The order of the low levels of LiH₂³⁺ (isosceles triangle with apex angle 120°, R = 0.8 bohr)

Two electrons move in the continuum around fixed nuclei: H(1) and H(2) are each a distance R from Li, at an angle of 120°, where R = 0.8. In atomic units Ĥ = h₁ + h₂ + 1/r₁₂, with h = −∇²/2 − 1/r_H(1) − 3/r_Li − 1/r_H(2). Energies omit the nuclear repulsion, 2·3/0.8 + 1/1.386 ≈ 8.222. The point group is C2v, with H(1) at (0, 0.69, −0.24), Li at (0, 0, 0.16) and H(2) at (0, −0.69, −0.24). Levels are numbered 1¹A₁, 2¹A₁, … in each sector. How much of their order can be proved?

Bounds are rounded outwards (lower ones down, upper ones up). Gaps come from the printed numbers.

The states of h below −0.62 are counted by the eigenvalues above 1 of its Birman–Schwinger kernel. Expanding that in 1950 Sturmians, with a bound on the rest, shows that eigenvalue number 31 is at most 0.917, so there are only 30: 13×a₁ + 7×b₂ + 7×b₁ + 3×a₂. Gaussian orbitals |i⟩ approximate those, and 6×a₁ + 3×b₁ + 3×b₂ + a₂ more allow for correlation. Bounds on their residuals prove h ≥ Σ eᵢ|i⟩⟨i| − 0.62(1 − P), where P projects on all 43. These are the main ones used below, with their radius about the centre of charge, their mean inverse distance from each kind of centre (which shows where they sit) and their e:

orbital | √⟨r²⟩ | ⟨1/r_H(1)⟩ | ⟨1/r_Li⟩ | e
1a₁ | 0.564 | 1.28 | 3.04 | −6.996
1b₂ | 1.15 | 1.28 | 1.10 | −3.206
2a₁ | 1.23 | 1.03 | 1.16 | −2.897
1b₁ | 1.32 | 0.82 | 1.00 | −2.607
3a₁ | 1.7 | 0.68 | 0.97 | −2.343
4a₁ | 2.2 | 0.65 | 0.59 | −1.480
2b₂ | 2.2 | 0.58 | 0.57 | −1.429
1a₂ | 2.3 | 0.55 | 0.54 | −1.387
3b₂ | 2.7 | 0.53 | 0.51 | −1.370
6a₁ | 2.8 | 0.47 | 0.52 | −1.306

Without repulsion a configuration has its bare energy, the sum of its e. A state with an electron outside P is only known to lie above −6.996 − 0.62 = −7.616, a ceiling on every bound from these orbitals. Bazley's projection restores part of the repulsion: by Cauchy–Schwarz, 1/r₁₂ is at least the operator that is (Q r₁₂ Q)⁻¹ on a set Q of configurations and 0 elsewhere, so that replacement lowers every level. Here Q holds all 1849 products, and the true Ĥ in the same space gives upper bounds (37 s). Each gap is relative to the level's distance below the one-electron ion at −6.995.

level | leading configuration (uncertified) | its bare energy | lower | upper | gap
1¹A₁ | (1a₁)² 97% | −6.996 − 6.996 = −13.992 | −12.307 | −12.200 | 2.1%
1³B₂ | 1a₁ 1b₂ 98% | −6.996 − 3.206 = −10.202 | −9.323 | −9.310 | 0.56%
1¹B₂ | 1a₁ 1b₂ 95% | −6.996 − 3.206 = −10.202 | −9.156 | −9.110 | 2.2%
1³A₁ | 1a₁ 2a₁ 96% | −6.996 − 2.897 = −9.893 | −9.068 | −9.055 | 0.63%
2¹A₁ | 1a₁ 2a₁ 92% | −6.996 − 2.897 = −9.893 | −8.901 | −8.856 | 2.4%
1³B₁ | 1a₁ 1b₁ 97% | −6.996 − 2.607 = −9.603 | −8.799 | −8.788 | 0.61%
1¹B₁ | 1a₁ 1b₁ 93% | −6.996 − 2.607 = −9.603 | −8.702 | −8.674 | 1.7%
2³A₁ | 1a₁ 3a₁ 96% | −6.996 − 2.343 = −9.339 | −8.652 | −8.643 | 0.55%
3¹A₁ | 1a₁ 3a₁ 91% | −6.996 − 2.343 = −9.339 | −8.555 | −8.527 | 1.8%
3³A₁ | 1a₁ 4a₁ 86% | −6.996 − 1.480 = −8.476 | −7.965 | −7.951 | 1.5%
4¹A₁ | 1a₁ 4a₁ 90% | −6.996 − 1.480 = −8.476 | −7.953 | −7.935 | 1.9%
2³B₂ | 1a₁ 3b₂ 70% | −6.996 − 1.370 = −8.366 | −7.943 | −7.931 | 1.3%
2¹B₂ | 1a₁ 2b₂ 79% | −6.996 − 1.429 = −8.425 | −7.926 | −7.909 | 1.9%
3³B₂ | 1a₁ 2b₂ 69% | −6.996 − 1.429 = −8.425 | −7.917 | −7.902 | 1.7%
3¹B₂ | 1a₁ 3b₂ 74% | −6.996 − 1.370 = −8.366 | −7.902 | −7.880 | 2.5%
1³A₂ | 1a₁ 1a₂ 92% | −6.996 − 1.387 = −8.383 | −7.900 | −7.886 | 1.6%
1¹A₂ | 1a₁ 1a₂ 91% | −6.996 − 1.387 = −8.383 | −7.898 | −7.883 | 1.7%
4³A₁ | 1a₁ 6a₁ 62% | −6.996 − 1.306 = −8.302 | −7.886 | −7.873 | 1.5%

The same calculation puts every other level at −7.865 or above, so exactly 9·1 + 9·3 = 36 states lie lower, counting each level's spin and spatial degeneracy. The proved order is 1¹A₁ < 1³B₂ < 1¹B₂ < 1³A₁ < 2¹A₁ < 1³B₁ < 1¹B₁ < 2³A₁ < 3¹A₁ < {3³A₁, 4¹A₁, 2³B₂} < {2¹B₂, 3³B₂, 3¹B₂, 1³A₂, 1¹A₂, 4³A₁}, with chains of overlapping enclosures in braces. Within braces, 3³A₁ lies below 2³B₂; 2¹B₂ lies below 3¹B₂, 1³A₂, 1¹A₂ and 4³A₁; 3³B₂ lies below 1³A₂, 1¹A₂ and 4³A₁. Repulsion puts 2³B₂ below 3³B₂, although 1a₁ 3b₂ starts 0.059 above 1a₁ 2b₂.

Separate Temple–Lehmann bounds with correlated Gaussians narrow 1¹A₁ to [−12.20762303, −12.20761827], 1³B₂ to [−9.3121745, −9.3121392], 1¹B₂ to [−9.1162804, −9.1162269], 2¹A₁ to [−8.86319, −8.86275] and 3¹A₁ to [−8.53124, −8.53064].

Where one configuration makes up at least half of both a triplet and a singlet of the same symmetry, the best of these enclosures test Hund's rule. The means are those of the pure configuration in each spin:

configuration | levels | ⟨r₁₂⟩ | ⟨1/r₁₂⟩ | singlet − triplet | lower level
1a₁ 1b₂ | 1³B₂, 1¹B₂ | 1.27, 1.09 | 0.925, 1.19 | [0.1958588, 0.1959476] | triplet
1a₁ 2a₁ | 1³A₁, 2¹A₁ | 1.34, 1.21 | 0.880, 1.15 | [0.19181, 0.20525] | triplet
1a₁ 1b₁ | 1³B₁, 1¹B₁ | 1.38, 1.26 | 0.861, 1.04 | [0.086, 0.125] | triplet
1a₁ 3a₁ | 2³A₁, 3¹A₁ | 1.61, 1.56 | 0.730, 0.909 | [0.11176, 0.12136] | triplet
1a₁ 4a₁ | 3³A₁, 4¹A₁ | 2.09, 2.09 | 0.572, 0.593 | [−0.002, 0.030] | undecided
1a₁ 3b₂ | 2³B₂, 3¹B₂ | 2.64, 2.62 | 0.468, 0.520 | [0.029, 0.063] | triplet
1a₁ 2b₂ | 3³B₂, 2¹B₂ | 2.11, 2.11 | 0.560, 0.574 | [−0.024, 0.008] | undecided
1a₁ 1a₂ | 1³A₂, 1¹A₂ | 2.18, 2.18 | 0.538, 0.549 | [−0.012, 0.017] | undecided